Twelve impenetrable particles of unequal masses

Point particles of masses 4, 1, 3, 3, 4, 3, 3, 2, 1, 4, 1 and 4 keep that order in a hard box of length 1. H = −Σ(1/mᵢ)∂ᵢ², and ψ vanishes at every contact, so this is a billiard in a 12-simplex. Bound its ground energy E, in units of π².

Bounds are rounded outwards (lower ones down, upper ones up). Percentages come from the printed bounds.

Equal masses m are free fermions with E = 650/m, and adding mass lowers E, so 325/2 ≤ E ≤ 650.

Let s₀, …, s₁₂ be the gaps. Their product φ is positive, and its local energy Hφ/φ, whose minimum is a lower bound (Barta), is 1/(2s₀s₁) + 2/(s₁s₂) + 2/(3s₂s₃) + 2/(3s₃s₄) + 1/(2s₄s₅) + 2/(3s₅s₆) + 2/(3s₆s₇) + 1/(s₇s₈) + 2/(s₈s₉) + 1/(2s₉s₁₀) + 2/(s₁₀s₁₁) + 1/(2s₁₁s₁₂). Apply AM–GM with the weights (5, 8, 4, 5, 4, 5, 4, 5, 8, 2, 8, 5)/63. The resulting monomial is least at s = (5, 13, 12, 9, 9, 9, 9, 9, 13, 10, 10, 13, 5)/126, so π²E ≥ 8×63³/(5¹⁰·8²⁶·9⁴⁵·10²⁵·12²⁰·13³⁹·15¹⁰·16⁴·20¹⁰)^(1/63), or E ≥ 174.9.

Dropping the kinetic energy of every (k + 1)-th particle turns it into a wall that may stand anywhere. A block between walls costs e/length², and by Hölder the blocks together cost at least (Σ∛e)³. Unequal blocks are triangles and tetrahedra, certified by finite elements. Their e and all cube roots are rounded down.

k | frozen particles | blocks' masses and e | cost
1 | 1, 3, 5, 7, 9, 11 | (1) 1; (3) 1/3; (3) 1/3; (2) 1/2; (4) 1/4; (4) 1/4 | (1 + 0.693 + 0.693 + 0.793 + 0.629 + 0.629)³ ≥ 87.35
1 | 2, 4, 6, 8, 10, 12 | (4) 1/4; (3) 1/3; (4) 1/4; (3) 1/3; (1) 1; (1) 1 | (0.629 + 0.693 + 0.629 + 0.693 + 1 + 1)³ ≥ 100.1
2 | 1, 4, 7, 10 | (1, 3) 3.111; (4, 3) 1.450; (2, 1) 3.643; (1, 4) 2.812 | (1.459 + 1.131 + 1.538 + 1.411)³ ≥ 169.9
2 | 2, 5, 8, 11 | (4) 1/4; (3, 3) 5/3; (3, 3) 5/3; (1, 4) 2.812; (4) 1/4 | (0.629 + 1.185 + 1.185 + 1.411 + 0.629)³ ≥ 127.9
2 | 3, 6, 9, 12 | (4, 1) 2.812; (3, 4) 1.450; (3, 2) 2.062; (4, 1) 2.812 | (1.411 + 1.131 + 1.272 + 1.411)³ ≥ 142.6
3 | 1, 5, 9 | (1, 3, 3) 7.330; (3, 3, 2) 5.427; (4, 1, 4) 6.027 | (1.942 + 1.757 + 1.819)³ ≥ 168.0
3 | 2, 6, 10 | (4) 1/4; (3, 3, 4) 4.237; (3, 2, 1) 8.116; (1, 4) 2.812 | (0.629 + 1.618 + 2.009 + 1.411)³ ≥ 181.9
3 | 3, 7, 11 | (4, 1) 2.812; (3, 4, 3) 4.304; (2, 1, 4) 7.369; (4) 1/4 | (1.411 + 1.626 + 1.945 + 0.629)³ ≥ 176.6
3 | 4, 8, 12 | (4, 1, 3) 6.515; (4, 3, 3) 4.237; (1, 4, 1) 10.34 | (1.867 + 1.618 + 2.178)³ ≥ 181.6

Each particle moves in k of its k + 1 rows, so E ≥ 87.35 + 100.1 ≥ 187.4, E ≥ (169.9 + 127.9 + 142.6)/2 ≥ 220.2 and E ≥ (168.0 + 181.9 + 176.6 + 181.6)/3 ≥ 236.0. From above, try Πsᵃ, with a power a for each gap.

gap | adjacent Σ1/m | a | Σ(1/m)/(2a − 1) | mean s
s₀ | 1/4 | 1 | 1/4 | 3/51 = 0.059
s₁ | 1/4 + 1 = 5/4 | 7/4 | 1/2 | 4.5/51 = 0.088
s₂ | 1 + 1/3 = 4/3 | 7/4 | 8/15 | 4.5/51 = 0.088
s₃ | 1/3 + 1/3 = 2/3 | 5/4 | 4/9 | 3.5/51 = 0.069
s₄ | 1/3 + 1/4 = 7/12 | 5/4 | 7/18 | 3.5/51 = 0.069
s₅ | 1/4 + 1/3 = 7/12 | 5/4 | 7/18 | 3.5/51 = 0.069
s₆ | 1/3 + 1/3 = 2/3 | 5/4 | 4/9 | 3.5/51 = 0.069
s₇ | 1/3 + 1/2 = 5/6 | 3/2 | 5/12 | 4/51 = 0.078
s₈ | 1/2 + 1 = 3/2 | 7/4 | 3/5 | 4.5/51 = 0.088
s₉ | 1 + 1/4 = 5/4 | 7/4 | 1/2 | 4.5/51 = 0.088
s₁₀ | 1/4 + 1 = 5/4 | 7/4 | 1/2 | 4.5/51 = 0.088
s₁₁ | 1 + 1/4 = 5/4 | 7/4 | 1/2 | 4.5/51 = 0.088
s₁₂ | 1/4 | 1 | 1/4 | 3/51 = 0.059

With Σ(2a + 1) = 51 and the fourth column's sum, Dirichlet's integral gives π²E ≤ 50×49×(343/60)/4. A polynomial factor improves on it:

degree | terms | E ≤ | excess over 236.0 | time
0 | 1 | 354.8 | 50% | 9 ms
1 | 13 | 352.4 | 49% | 10 ms
2 | 91 | 323.9 | 37% | 30 ms
3 | 455 | 316.4 | 34% | 0.5 s

So 236.0 ≤ E ≤ 316.4, where the lower bound is that of k = 3. The last trial state has the mean gaps (0.053, 0.088, 0.090, 0.071, 0.069, 0.069, 0.071, 0.078, 0.093, 0.089, 0.088, 0.088, 0.053).